Relaxation rate of a birth–death process with division

A count n = 0, 1, 2, … rises by one at rate b(n) = 4 + n (inflow + division) and falls by one at rate d(n) = 2n + min(n, 6) (decay + service). Bound the generator's gap Δ, with no cut-off on n.

Bounds are rounded outwards (lower ones down, upper ones up), and the constant B in Hardy's inequality is rounded up. Percentages come from the printed bounds.

For any observable f, the differences f(n+1) − f(n) decay under a tridiagonal matrix whose row n is −d(n), a(n) = b(n) + d(n+1), −b(n+1). Constants drop out, so its lowest level is Δ. A positive trial vector with successive ratios v(n) gives Chen's Barta-type bound Δ ≥ inf κ(n), κ = a(n) − d(n)/v(n−1) − b(n+1)v(n).
With v = 1, κ = 1 for n ≥ 6, and runs 2, 2, 2, 2, 2, 2, 1, 1, 1, …. Its least value is at n = 6, so Δ ≥ 1.
With v = 11/10, κ = (9n + 115)/110 for n ≥ 6, and runs 1.5, 92/55, 1.85, 111/55, 2.19, 26/11, …. Its least value is at n = 0, so Δ ≥ 3/2.

From π(n+1)/π(n) = b(n)/d(n+1), the equilibrium π runs 0.197, 0.263, 0.219, 0.146, 0.085, 0.045, 0.023, 0.011, 0.0057, 0.0028, …, with median 2. Hardy's inequality gives Δ ≥ 1/(4B), where B is the largest product of a tail's probability and the resistance Σ1/(πb) between it and the median. From the unrounded π, the largest on each side are 0.19692 × 2.0313 for n ≤ 0 and 0.17585 × 1.7411 for n ≥ 4. So Δ ≥ 1/(4 × 0.401) ≥ 0.623.

To force κ ≥ x, take p(n) = b(n+1)v(n) from the pivots p(n) = a(n) − x − b(n)d(n)/p(n−1):
n | b | d | a | p at x = 1.87, rounded down | at 1.88, up
0 | 4 | 0 | 7 | 5.13 | 5.12
1 | 5 | 3 | 11 | 6.206 | 6.191
2 | 6 | 6 | 15 | 7.329 | 7.306
3 | 7 | 9 | 19 | 8.534 | 8.497
4 | 8 | 12 | 23 | 9.88 | 9.822
5 | 9 | 15 | 27 | 11.46 | 11.38
6 | 10 | 18 | 30 | 12.42 | 12.31
7 | 11 | 20 | 33 | 13.41 | 13.25
8 | 12 | 22 | 36 | 14.44 | 14.2
9 | 13 | 24 | 39 | 15.52 | 15.15
10 | 14 | 26 | 42 | 16.67 | 16.1
11 | 15 | 28 | 45 | 17.93 | 17.04
12 | 16 | 30 | 48 | 19.35 | 17.96
13 | 17 | 32 | 51 | 21.01 | 18.84
14 | 18 | 34 | 54 | 23 | 19.64
15 | 19 | 36 | 57 | – | 20.3
16 | 20 | 38 | 60 | – | 20.69
17 | 21 | 40 | 63 | – | 20.53
18 | 22 | 42 | 66 | – | 19.12
19 | 23 | 44 | 69 | – | 14.2
20 | 24 | 46 | 72 | – | −7.626
As p(14) ≥ (6/5)b(15), continue with v = 6/5. Then κ(15 + j) − 1.87 ≥ (40j + 339)/300 ≥ 0, so Δ ≥ 1.87. The pivot −7.626 shows that a finite block has a level at or below 1.88, so Δ ≤ 1.88.

The same two tests, with x optimized:
pivots kept | tail v | Δ ≥ | Δ ≤ | width over the best upper bound | seconds
4 | 8/7 | 1.67 | 2.92 | 67% | 0.02
8 | 8/7 | 1.856 | 2.09 | 12% | 0.02
12 | 11/10 | 1.8742 | 1.921 | 2.5% | 0.02
16 | 11/10 | 1.87680 | 1.8851 | 0.44% | 0.02
20 | 21/20 | 1.87772 | 1.8788 | 0.058% | 0.02
24 | 21/20 | 1.87773 | 1.87787 | 0.0075% | 0.02
28 | 21/20 | 1.87773 | 1.87776 | 0.0016% | 0.02

So 1.87773 ≤ Δ ≤ 1.87776, a width of 0.0016% of the upper bound. Hardy reaches 33% of that bound, and v = 11/10 reaches 80%. The test function n has ⟨b⟩/Var n ≈ 6.02/3.17, about 1.01 times that bound (uncertified).